Stacking of close-packed layers, with J₁, J₂, J₃, J₅ and K

An infinite stack of close-packed layers has each layer in position A, B or C, unlike the one below. Let σᵢ = +1 if the step to layer i is A→B, B→C or C→A, and −1 otherwise. The energy is the sum over i of w = −J₁σᵢ₋₁σᵢ − J₂σᵢ₋₂σᵢ − J₃σᵢ₋₃σᵢ − J₅σᵢ₋₅σᵢ − Kσᵢ₋₄σᵢ₋₃σᵢ₋₁σᵢ. Bound the least energy per layer, E₀, over all sequences, for (J₁, J₂, J₃, J₅, K) = (−3, −4, −2, 3, 1), (4, 2, −4, −2, −3) and (5, 4, −6, 3, −4).

Call a layer h if its two neighbours have the same position, and c otherwise. Then σ changes sign exactly at the h layers, so the letters fix every term. A sequence is a walk v → v′ on 16 states, the last four symbols, and w(x) is the cost of appending x. For any function u, u(v′) − u(v) telescopes, so E₀ ≥ min [w + u(v′) − u(v)] over all steps. Any cycle's mean cost is an upper bound, and the best u reaches the minimum mean cycle.

For (−3, −4, −2, 3, 1), no step is cheaper than appending h to chcc, so E₀ ≥ −3 − 4 − 2 − 3 − 1 = −13. Howard's policy iteration chooses one step p from each state, at first the cheapest. It keeps the best cycle, reroutes the states that miss it, and solves u(v) = w − (cycle mean) + u(v′) along p. The next round takes the steps of least w + u(v′). The table gives each round's p, after rerouting, and its u.

v | w(c) | w(h) | p₁ | u₁ | p₂ | u₂ | p₃ | u₃ | p₄ | u₄
cccc | 5 | −5 | h | 8 | h | 8/3 | h | 32/5 | h | 32/5
ccch | −1 | 1 | c | 46/5 | c | 10/3 | c | 26/5 | c | 26/5
cchc | 7 | −7 | h | 32/5 | c | 0 | h | 0 | h | 0
cchh | −3 | 3 | c | 26/5 | c | 2 | c | 66/5 | c | 54/5
chcc | 13 | −13 | h | −6 | h | −34/3 | h | −38/5 | h | −38/5
chch | −5 | 5 | h | 48/5 | c | −20/3 | c | 4/5 | c | 4/5
chhc | 3 | −3 | h | 22/5 | h | 2/3 | h | 10 | c | 38/5
chhh | 5 | −5 | h | 0 | h | −8/3 | h | 52/5 | h | 52/5
hccc | 11 | −11 | h | 2 | h | −10/3 | h | 2/5 | h | 2/5
hcch | −7 | 7 | c | 16/5 | c | −8/3 | c | −4/5 | c | −4/5
hchc | 1 | −1 | h | 62/5 | c | −6 | c | −2/5 | c | −2/5
hchh | 3 | −3 | h | 4/5 | h | −4/3 | h | 68/5 | h | 68/5
hhcc | 7 | −7 | h | 0 | h | −16/3 | h | −8/5 | h | −8/5
hhch | 1 | −1 | h | 18/5 | c | −2/3 | c | 34/5 | c | 34/5
hhhc | 9 | −9 | h | −8/5 | h | −16/3 | h | 4 | h | 4
hhhh | −1 | 1 | c | 6/5 | c | −2 | c | 46/5 | c | 46/5

Gaps are relative to the full range of the energy per layer, from the minimum to the maximum mean cycle, 56/5.
Round 1: repeating (hchhh) = 15R gives E₀ ≤ −19/5. The worst step, hchc → chcc, gives E₀ ≥ 1 − 6 − 62/5 = −87/5, a gap of 121%.
Round 2: repeating (chc) = 6H gives E₀ ≤ −13/3. The worst step, cchc → chch, gives E₀ ≥ −7 − 20/3 = −41/3, a gap of 83%.
Round 3: repeating (hcchc) = 15R gives E₀ ≤ −31/5. The worst step, chhc → hhcc, gives E₀ ≥ 3 − 8/5 − 10 = −43/5, a gap of 21%.
Round 4: repeating (hcchc) = 15R gives E₀ ≤ −31/5. Take u = u₄. Then no excess Δ = w + u(v′) − u(v) + 31/5 is negative:

v | u | Δ(c) | Δ(h)
cccc | 32/5 | 56/5 | 0
ccch | 26/5 | 0 | 64/5
cchc | 0 | 28/5 | 0
cchh | 54/5 | 0 | 44/5
chcc | −38/5 | 136/5 | 0
chch | 4/5 | 0 | 24
chhc | 38/5 | 0 | 12/5
chhh | 52/5 | 24/5 | 0
hccc | 2/5 | 116/5 | 0
hcch | −4/5 | 0 | 124/5
hchc | −2/5 | 0 | 32/5
hchh | 68/5 | 16/5 | 0
hhcc | −8/5 | 76/5 | 0
hhch | 34/5 | 0 | 12
hhhc | 4 | 48/5 | 0
hhhh | 46/5 | 0 | 36/5

Δ vanishes along chch → hchc → chcc → hcch → cchc → chch, which repeats (cchch), the polytype 15R with layers ABCACBCABACABCB, so E₀ = (3J₂ + 3J₃ − J₁ − 5J₅ − K)/5 = −31/5. No other cycle ties. A cheapest fault, …(cchch) cchcchch (cchch)…, pays 28/5 on cchc → chcc. Now vary J₂ alone. As E₀ is concave, certificates at the crossings and limits (not shown) prove the whole table.

a ground state | E₀ | range
(ch) = 4H | 1 + J₂ | J₂ ≤ −12
(cchch) = 15R | (3J₂ − 19)/5 | −12 ≤ J₂ ≤ −1
(chhhh) = 15R | (−23 − J₂)/5 | −1 ≤ J₂ ≤ 2
(h) = 2H | −3 − J₂ | J₂ ≥ 2

For (4, 2, −4, −2, −3), no step is cheaper than appending c to hhhc, so E₀ ≥ −4 − 2 − 4 − 2 − 3 = −15.

v | w(c) | w(h) | p₁ | u₁
cccc | 3 | −3 | h | 0
ccch | −5 | 5 | c | −2
cchc | −9 | 9 | c | −2
cchh | 7 | −7 | h | −4
chcc | −7 | 7 | c | 2
chch | −7 | 7 | c | 0
chhc | −11 | 11 | c | 0
chhh | −3 | 3 | c | −2
hccc | −1 | 1 | c | 4
hcch | −1 | 1 | c | 2
hchc | −5 | 5 | c | 2
hchh | 3 | −3 | h | 0
hhcc | −3 | 3 | c | 6
hhch | −11 | 11 | c | −4
hhhc | −15 | 15 | c | −4
hhhh | 1 | −1 | c | 2

Round 1: repeating (hcccc) = 10H gives E₀ ≤ −5. Take u = u₁. Then no excess Δ = w + u(v′) − u(v) + 5 is negative:

v | u | Δ(c) | Δ(h)
cccc | 0 | 8 | 0
ccch | −2 | 0 | 8
cchc | −2 | 0 | 16
cchh | −4 | 16 | 0
chcc | 2 | 0 | 12
chch | 0 | 0 | 12
chhc | 0 | 0 | 12
chhh | −2 | 0 | 12
hccc | 4 | 0 | 0
hcch | 2 | 0 | 0
hchc | 2 | 0 | 8
hchh | 0 | 8 | 0
hhcc | 6 | 0 | 4
hhch | −4 | 0 | 20
hhhc | −4 | 0 | 20
hhhh | 2 | 0 | 4

Δ vanishes along ccch → cchc → chcc → hccc → ccch, which repeats (ccch), the polytype 8H with layers ABCABACB, so E₀ = (J₃ + J₅ − J₁)/2 = −5. Other cycles, such as (cccch) = 10H, have no excess either. In all, 6 steps on 5 states lie on such cycles. The largest eigenvalue of their adjacency matrix is the root 1.1673 of x⁵ − x − 1, whose logarithm, 0.155, is the residual entropy per layer. Now vary K alone.

a ground state | E₀ | range
(ccchhh) = 12H | (3K − 2)/3 | K ≤ −13/3
(ccch) = 8H | −5 | −13/3 ≤ K ≤ −3
(cccch) = 10H | (−28 − K)/5 | −3 ≤ K ≤ 2
(h) = 2H | −4 − K | K ≥ 2

For (5, 4, −6, 3, −4), no step is cheaper than appending c to chhc, so E₀ ≥ −5 − 4 − 6 − 3 − 4 = −22.

v | w(c) | w(h) | p₁ | u₁ | p₂ | u₂ | p₃ | u₃
cccc | −2 | 2 | h | 6 | h | 8 | h | 8
ccch | 0 | 0 | c | 0 | h | 0 | h | 0
cchc | −8 | 8 | c | −4 | h | 2 | h | 2
cchh | 6 | −6 | h | −18 | h | −6 | h | −6
chcc | −4 | 4 | c | 0 | c | 4 | c | 4
chch | −14 | 14 | c | −20 | c | −12 | c | −12
chhc | −22 | 22 | c | −24 | c | −18 | c | −18
chhh | 4 | −4 | h | −16 | h | −6 | h | −6
hccc | 4 | −4 | h | 0 | h | 2 | h | 2
hcch | −6 | 6 | c | −6 | h | 6 | c | 2
hchc | −14 | 14 | c | −10 | c | −4 | c | −4
hchh | 12 | −12 | h | −24 | h | −12 | h | −12
hhcc | −10 | 10 | c | −6 | c | −2 | c | −2
hhch | −8 | 8 | c | −14 | c | −6 | c | −6
hhhc | −16 | 16 | c | −18 | c | −12 | c | −12
hhhh | −2 | 2 | c | −16 | c | −8 | c | −8

Gaps are relative to the full range, 20.
Round 1: repeating (ccch) = 8H gives E₀ ≤ −4. The worst step, ccch → cchh, gives E₀ ≥ −18, a gap of 70%.
Round 2: repeating (hhhccch) = 7H gives E₀ ≤ −6. The worst step, hcch → cchc, gives E₀ ≥ −6 + 2 − 6 = −10, a gap of 20%.
Round 3: repeating (hhhccch) = 7H gives E₀ ≤ −6. Take u = u₃. Then no excess Δ = w + u(v′) − u(v) + 6 is negative:

v | u | Δ(c) | Δ(h)
cccc | 8 | 4 | 0
ccch | 0 | 8 | 0
cchc | 2 | 0 | 0
cchh | −6 | 0 | 0
chcc | 4 | 0 | 8
chch | −12 | 0 | 20
chhc | −18 | 0 | 40
chhh | −6 | 4 | 0
hccc | 2 | 16 | 0
hcch | 2 | 0 | 4
hchc | −4 | 0 | 12
hchh | −12 | 12 | 0
hhcc | −2 | 0 | 20
hhch | −6 | 0 | 8
hhhc | −12 | 0 | 28
hhhh | −8 | 0 | 8

Δ vanishes along cchh → chhc → hhcc → hccc → ccch → cchh, which repeats (ccchh), the polytype 5H with layers ABCAB, so E₀ = (3K − J₁ − J₂ − J₃ − 5J₅)/5 = −6. Other cycles, such as (ccchhhh) = 7H, have no excess either. In all, 9 steps on 8 states lie on such cycles. The largest eigenvalue of their adjacency matrix is the root 1.1237 of x⁵ + x⁴ − x² − x − 1, whose logarithm, 0.117, is the residual entropy per layer. Now vary J₅ alone.

a ground state | E₀ | range
(cccch) = 10H | (5J₅ − 21)/5 | J₅ ≤ −13/5
(ccch) = 8H | (J₅ − 11)/2 | −13/5 ≤ J₅ ≤ 1/3
(ccchhh) = 12H | −16/3 | 1/3 ≤ J₅ ≤ 13/9
(ccchhhh) = 7H | (−33 − 3J₅)/7 | 13/9 ≤ J₅ ≤ 3
(ccchh) = 5H | −3 − J₅ | J₅ ≥ 3